Zero-point energy of ²⁰²Hg³²S from local energies

The ³Π state of ²⁰²Hg³²S, not rotating and with electron spin ignored, is modelled in cm⁻¹ on the whole line by

H = −2.956 d²/dx² + V, V = 2318y² + 210y³ + 50y⁴, y = 1 − e⁻ˣ < 1.

Here x = 2.2(r − 2.599) for a bond length r in Å, and the reduced mass 27.603 u gives the kinetic coefficient K = 2.956. V was fitted to B3LYP/def2-TZVPP energies from 2.37 to 3.08 Å (rms error 1 cm⁻¹ about its unrounded minimum) and made to keep a single well outside that range; the rounded numbers define H.

Enclose the lowest eigenvalue E₀, and test the spectroscopic formulas for ²⁰²Hg³²S against it. All claims are about this model, not about experiment.

Bounds, including any figure marked "at least", are rounded outwards (lower ones down, upper ones up). Slacks and percentages come from the printed numbers.

Expanding, V = 2318(x² − 0.9094x³ + 0.469x⁴ + …). Perturbation theory then gives levels Y₀₀ + ωₑ(v + ½) − ωₑxₑ(v + ½)², with ωₑ = 2√(2.956·2318) = 165.553713, ωₑxₑ = 2.504148 and Dunham's constant Y₀₀ = −0.014871.

A Morse curve D(y − η)² has levels (2v + 1)√(KD)(1 − η) − K(v + ½)². With D = 2102.7 and η = −0.0026, V minus that curve is about −0.01421 − 10.93y + 215.3y² + 210y³ + 50y⁴, which is at least −0.15 (lowest at y = 0.025). So

E₀ ≥ √(2.956·2102.7)·1.0026 − 2.956/4 − 0.15 ≥ 78.15.

For A = d/dx + W(y), H = K A†A + U with U = V − KW² + K(1 − y)dW/dy, so E₀ ≥ min U. A linear W repeats the Morse comparison. A term wy² in W would cancel the 210y³ at w ≈ 1.27, and keeps U bounded below for |w| < √(50/2.956) = 4.11. Take

W = −0.4547 + 27.988y + 1.267y²,
U ≈ 82.1214 − 0.005063y − 1.603y² + 0.3558y³ + 45.25y⁴.

U has minima 82.1070 at y = −0.135 and 82.1073 at y = 0.131, so E₀ ≥ 82.107. That removes 99% of the Morse bound's slack. It is still 0.029 under the best upper bound below, 82.1358103. In an uncertified grid solution the discarded K⟨A†A⟩ accounts for 3.1×10⁻⁵ cm⁻¹, and the rest is the mean of U above the bound.

From above, take φ = exp(−27.57x − 28e⁻ˣ). Integrating by parts, 56⟨yⁿ⁺¹⟩ = (0.86 − n)⟨yⁿ⟩ + n⟨yⁿ⁻¹⟩, so ⟨y⟩ = 0.01536, ⟨y²⟩ = 0.01781875, ⟨y³⟩ = 0.0001857 and ⟨y⁴⟩ = 0.0009475. The kinetic energy is 2.956·27.57/2, and

E₀ ≤ ⟨H⟩ ≈ 40.74846 + 41.30386 + 0.03900 + 0.04737, at most 82.1387.

The local energy Hφ/φ ≈ 82.221 − 11.59y + 0.496y² + 210y³ + 50y⁴ has variance σ² = 1.4478. Also V ≥ 2110(y + 0.007)² − 1.1, which puts E₁ above 230.8. Temple's inequality, E₀ ≥ ⟨H⟩ − σ²/(E₁ − ⟨H⟩), then lowers ⟨H⟩ by 1.4478/(230.8 − 82.1387) ≈ 0.00974, to E₀ ≥ 82.1289.

Now multiply φ by a polynomial F(y). Any positive ψ gives Barta's bound E₀ ≥ min Hψ/ψ, which is the factorization with W = −ψ′/ψ; a linear program chooses F for it. Temple's bound uses the F of lowest energy (Ritz's). Each slack is the distance below 82.1358103, relative to the anharmonic shift |E₀ − ωₑ/2| = 0.641.

degree ≤ | Barta | slack | Temple | slack | Ritz (upper) | time
0 | −1517.35 | 250000% | 82.1289 | 1.1% | 82.1387 | 200 ms
2 | −8.25 | 14100% | 82.1296 | 0.97% | 82.1386 | 400 ms
4 | 81.98 | 24% | 82.135743 | 0.010% | 82.135825 | 400 ms
6 | 82.1293 | 1.0% | 82.1358101 | 3.1×10⁻⁵% | 82.1358103 | 700 ms
8 | 82.13500 | 0.13% | 82.1358102 | 1.6×10⁻⁵% | 82.1358103 | 1.7 s

Barta's certificate for degree ≤ 6 is F = 1 + 0.025165y + 0.01718y² − 0.4087y³ − 0.3826y⁴ − 0.258y⁵ + 0.007y⁶. Its local energy dips to 82.12963 at y = −0.305, 82.12930 at y = −0.047 and 82.12935 at y = 0.170, while φ has an rms width of 0.13 in y. Sturm's theorem shows that neither F nor (H − 82.1293)(Fφ)/φ has a root with y ≤ 1.

Barta's bound passes Temple's for φ alone at degree 6. For ²⁰²Hg³²S the best enclosure is 82.1358102 ≤ E₀ ≤ 82.1358103 cm⁻¹. Hence ωₑ/2 = 82.777 is too high by at least 0.64, ωₑ/2 − ωₑxₑ/4 = 82.1508 is too high by at least 0.014 and ωₑ/2 − ωₑxₑ/4 + Y₀₀ = 82.135949 is too high by at least 0.00013.

Gaps and ratios use the printed bounds unless stated. Intermediate decimals and uncertified values are each rounded from full precision, but the tested formulas use the printed constants. The final lower bound is the table's at degree 8, and the worked certificates are lower rungs.